Bounds on the magnetization of the Hubbard model on the chain of linked pentagons at n = 1

Spin-½ electrons move on an infinite one-dimensional lattice with sites A, B, C, D and E in each cell. Each cell's bonds, with the far end's cell offset in brackets, are of four types:
  α (in pentagons): A–B, C–D, with t = 1
  β (in pentagons): A–E, D–E, with t = 1
  γ (in pentagons): B–C, with t = 1
  δ (links): D–A(1), with t = 1.5
Coordination numbers are 3 for A and D, and 2 for B, C and E.

  H = −Σ_bonds t T_ij + Σ_sites U d_i,

with T_ij = Σ_σ (c†_iσ c_jσ + h.c.), n_i = n_i↑ + n_i↓ and d_i = n_i↑ n_i↓. Here U = 2. There is n = 1 electron per site. Let m be twice the total Sᶻ per site, and e(m) the lowest energy per site at that m. How large can m be in a ground state, with and without a field term −b m?

Bounds are rounded outwards (lower ones down, upper ones up), and a tiny safety margin can shift even round values. Percentages come from the printed numbers, and the percentage of saturation is rounded up.

Lower bounds come from Anderson's argument. In a symmetry-averaged state equivalent terms have equal means, so one cell of H − μ Σ n_i − 2bSᶻ has the same mean as any cluster operator h with the same total coefficient for each type of term. That mean is at least the lowest level of h over all particle numbers, or the sum of these if several clusters share h. The equivalent sites are A ~ D and B ~ C. The coefficients are optimized on the sites C0 D0 E0 A1 (I) and B0 C0 D0 A1 (II), and then on D0 A1 B1 C1 D1 E1 A2, in 2 s a point. Sites are named by position, so B1 is site B of cell 1. Upper bounds are from matrix-product states of bond dimension up to 56. The gap between the two is given relative to the energy 1.0215 that the lowest trial state gains over uncorrelated sites, filled at random so as to minimize just the on-site terms. These have energy 0.

At m = 1/5, with sites numbered from 1 as listed, the coefficients on four sites, at μ = 1 and b = 0.24, round to
  h on I = −1.4 T_12 − 2 T_23 − 1.5 T_24 + 4.33 d_2 − 0.21 d_4 + 0.29 d_1 + 2 d_3 − 2.17 n_2 + 0.11 n_4 − 0.15 n_1 − n_3 − 1.16 Sᶻ_2 + 0.08 Sᶻ_4 − 0.06 Sᶻ_1 − 0.48 Sᶻ_3.
  h on II = −0.6 T_23 − T_12 − 0.12 d_3 + 0.95 d_1 + 2.76 d_2 + 0.06 n_3 − 0.47 n_1 − 1.38 n_2 + 0.12 Sᶻ_3 − 0.35 Sᶻ_1 − 0.55 Sᶻ_2.
With 0, 1, 2, … electrons the lowest levels are about 0.00, −4.77, −7.40, −7.800, −7.800, −7.797, −7.40, −4.77, −0.01 on I; 0.00, −2.38, −3.399, −3.402, −3.402, −3.402, −3.398, −2.37, 0.01 on II. The proved minima give e ≥ [−7.8002 − 3.4025 + 1 × 5 + 0.24]/5 ≥ −1.1926. A separate certificate, not shown, has less rounded coefficients, and its own minima over all particle numbers give −1.1918.

At m = 13/15, the coefficients on four sites, at μ = 1 and b = 2.12, round to
  h on I = −1.64 T_12 − 2 T_23 − 1.44 T_24 + 3.7 d_2 + 0.19 d_4 + 2.59 d_1 + 2 d_3 − 1.85 n_2 − 0.09 n_4 − 1.29 n_1 − n_3 − 5.73 Sᶻ_2 − 2.24 Sᶻ_4 − 4.11 Sᶻ_1 − 4.24 Sᶻ_3.
  h on II = −0.36 T_23 − T_12 − 0.06 T_34 + 0.16 d_3 − 0.05 d_4 + 0.34 d_1 + 1.07 d_2 − 0.08 n_3 + 0.02 n_4 − 0.17 n_1 − 0.54 n_2 − 0.41 Sᶻ_3 − 0.1 Sᶻ_4 − 1.71 Sᶻ_1 − 2.66 Sᶻ_2.
The levels are about 0.00, −6.90, −10.16, −12.13, −12.394, −12.12, −10.14, −6.88, 0.02 on I; 0.00, −2.57, −3.08, −3.207, −3.210, −3.215, −3.10, −2.59, −0.02 on II. The proved minima give e ≥ [−12.3938 − 3.2149 + 1 × 5 + 2.12 × 13/3]/5 ≥ −0.2845. A separate certificate with less rounded coefficients gives −0.2829.

The table's other lower bounds, including all those on 7 sites, come from separate certificates that are not shown. Unless stated otherwise, what follows uses the better lower bound in each row. Full polarization is m = 1. Each certificate holds at every m, as a line of slope b below e(m).
m | lower bound, 4 sites | lower bound, 7 sites | upper bound | gap | the better bound's line
0 | −1.2054 | −1.0905 | −1.0215 | 6.8% | −1.0905
1/5 | −1.1918 | −1.0585 | −0.9902 | 6.7% | −1.1645 + 0.53m
2/5 | −1.0822 | −0.9388 | −0.8671 | 7.0% | −1.1996 + 0.652m
3/5 | −0.8485 | −0.7315 | −0.7068 | 2.4% | −1.7371 + 1.676m
4/5 | −0.4243 | −0.3847 | −0.3667 | 1.8% | −1.9231 + 1.923m
13/15 | −0.2829 | −0.2565 | −0.2462 | 1.0% | −1.9231 + 1.923m
The fully polarized state is a single product state, with e(1) = 0 exactly.

Without a field, no line may lie above a trial energy at the ground state's m. Here the state with m = 0 reaches −1.0215, so m ≤ (−1.0215 + 1.1645)/0.53 ≤ 0.27. That is 27% of saturation at most. By convexity and spin reversal e(0) is the minimum, so full polarization costs at least 0.0000 + 1.0215 = 1.0215 and at most 0.0000 + 1.0905 = 1.0905 per site. To beat the state with m = 13/15, saturation needs b ≥ (0.0000 + 0.2462)/(2/15) ≥ 1.846.

In a field, m minimizes e − bm. A line a + sm and a trial value Φ of e − bm then require a + (s − b)m ≤ Φ.
  At b = 0.4 the state with m = 1/5 reaches −1.0702, so m ≤ (−1.0702 + 1.1996)/(0.652 − 0.4) ≤ 0.52.
  At b = 0.8 the state with m = 2/5 reaches −1.1871, so m ≥ (−1.1871 + 1.0905)/(0 − 0.8) ≥ 0.12 and m ≤ (−1.1871 + 1.7371)/(1.676 − 0.8) ≤ 0.63.
  At b = 1.2 the state with m = 3/5 reaches −1.4268, so m ≥ (−1.4268 + 1.1996)/(0.652 − 1.2) ≥ 0.41 and m ≤ (−1.4268 + 1.7371)/(1.676 − 1.2) ≤ 0.66.
  At b = 1.5 the state with m = 3/5 reaches −1.6068, so m ≥ (−1.6068 + 1.1996)/(0.652 − 1.5) ≥ 0.48 and m ≤ (−1.6068 + 1.7371)/(1.676 − 1.5) ≤ 0.75.

Convexity also brackets the field that holds a given m between chords (lower limits under 0.01 are left out):
  m = 1/5: b ≤ (−0.7068 + 1.0585)/0.4 ≤ 0.88
  m = 2/5: b ≥ (−0.9388 + 0.9902)/0.2 ≥ 0.25 and b ≤ (−0.7068 + 0.9388)/0.2 ≤ 1.16
  m = 3/5: b ≥ (−0.7315 + 0.8671)/0.2 ≥ 0.67 and b ≤ (−0.2462 + 0.7315)/(4/15) ≤ 1.82
  m = 4/5: b ≥ (−0.3847 + 0.7068)/0.2 ≥ 1.61 and b ≤ (0.0000 + 0.3847)/0.2 ≤ 1.93
  m = 13/15: b ≥ (−0.2565 + 0.7068)/(4/15) ≥ 1.68 and b ≤ (0.0000 + 0.2565)/(2/15) ≤ 1.93